Random isotopes in a harmonic Kekulé honeycomb lattice: the zero-point energy

Atoms of mass 1 on the infinite Kekulé honeycomb lattice (disjoint hexagons, joined by link bonds) have one displacement x each. A site has 2 hexagon bonds and 1 link bond. A bond costs ½K(x_i − x_j)², with K = 4 (hexagon) and 1 (link). Independently, with probability 1/3, each atom has its mass multiplied by 2.
Bound the quantum ground-state energy per atom, e, with ħ = 1.

Bounds and ranges, including those in percent, are rounded outwards (lower ends down, upper ends up). Gaps and other percentages come from the printed bounds.

Let ξ = 1 or 1/2 be the factor on an atom's inverse mass, so that ξ_k = ⟨ξᵏ⟩ = 5/6, 3/4, 17/24, 11/16, 65/96. With D the force-constant matrix in mass-weighted coordinates, e = ½ tr √D per atom. This is 1.39235 to 1.39242 if every ξ = 1, and 0.98454 to 0.98459 if every ξ = 1/2. It is jointly concave in the ξ's and, as a trace norm, jointly convex in their square roots. By Jensen's inequality, the uniform crystal with ξ = 5/6 gives e ≤ 1.2711, and that with ξ = 0.8142 ≤ ⟨√ξ⟩² gives e ≥ 1.2563. The latter is also the energy of two pure domains, up to rounding.

At most μ₀ = 1 mode per atom can have ω > 0. The moments μ_k = tr Dᵏ per atom are sums over closed walks on the atoms. Staying has the weight 9/m, and stepping along a bond −K/m. Using one atom j times brings a factor ξ_j:
μ₁ = 9ξ₁ = 15/2
μ₂ = 81ξ₂ + 33ξ₁² = 251/3
μ₃ = 729ξ₃ + 891ξ₁ξ₂ = 4293/4
μ₄ = 6561ξ₄ + 10692ξ₁ξ₃ + 5859ξ₂² + 1152ξ₁²ξ₂ = 117741/8
μ₅ = 59049ξ₅ + 120285ξ₁ξ₄ + 143370ξ₂ξ₃ + 25920ξ₁²ξ₃ + 25920ξ₁ξ₂² = 3359355/16

Now 2e sums ω over the modes, and μ_k sums ω²ᵏ. By Hölder's inequality, e ≤ ½√(μ₀μ₁) ≤ 1.3694 and e ≥ ½√(μ₁³/μ₂) ≥ 1.1227. Polynomials that are nonnegative for ω ≥ 0 and have no odd power beyond ω, summed over the modes, do better:
(ω − 2)²(ω − 3.5)²(ω² + 11ω + 37.25) = ω⁶ − 39.5ω⁴ + 850.3125ω² − 2329.25ω + 1825.25 ≥ 0, so 4658.5e ≤ 1825.25μ₀ + 850.3125μ₁ − 39.5μ₂ + μ₃, or e ≤ 1.2818.
ω(ω − 3)²(ω − 4)²(61ω³ + 854ω² + 4309ω + 8232) = 61ω⁸ − 3194ω⁶ + 64621ω⁴ − 762480ω² + 1185408ω ≥ 0, so 2370816e ≥ 762480μ₁ − 64621μ₂ + 3194μ₃ − 61μ₄, or e ≥ 1.1988.

Such polynomials with n double roots need the moments up to μ_2n, and the best roots are Gauss nodes. The moments are exact, from an expansion in the fluctuations of ξ with the listed number of terms.
n | μ_2n/μ_(2n−1) | terms | e ≥ | e ≤ | gap/upper bound | seconds from n − 1 to n
2 | 13.7 | 120 | 1.215 | 1.279 | 5.0% | 0.003
3 | 14.7 | 548 | 1.2381 | 1.2666 | 2.3% | 0.004
4 | 15.2 | 2308 | 1.2458 | 1.2613 | 1.2% | 0.008
5 | 15.6 | 9340 | 1.2514 | 1.2596 | 0.65% | 0.02
6 | 15.9 | 36812 | 1.2543 | 1.2591 | 0.38% | 0.1
8 | 16.2 | 546132 | 1.25627 | 1.25849 | 0.18% | 1
9 | 16.3 | 2079264 | 1.25656 | 1.25829 | 0.14% | 7
In all, 1.25656 ≤ e ≤ 1.25829.

The random mixture lies 0.006% to 0.150% above two pure domains, so zero-point motion strictly favours demixing. At other probabilities, with n = 8 or the domains for the lower bound:
probability | μ₁ | μ₂ | e ≥ | e ≤ | excess over domains
0.1 | 8.55 | 104.7075 | 1.35156 (domains) | 1.35265 | at most 0.080%
0.25 | 7.875 | 91.078125 | 1.29039 (domains) | 1.29222 | at most 0.15%
0.5 | 6.75 | 69.1875 | 1.18844 (domains) | 1.19073 | at most 0.20%
0.75 | 5.625 | 48.328125 | 1.08649 (domains) | 1.08835 | at most 0.18%
0.9 | 4.95 | 36.3075 | 1.02532 (domains) | 1.02649 | at most 0.12%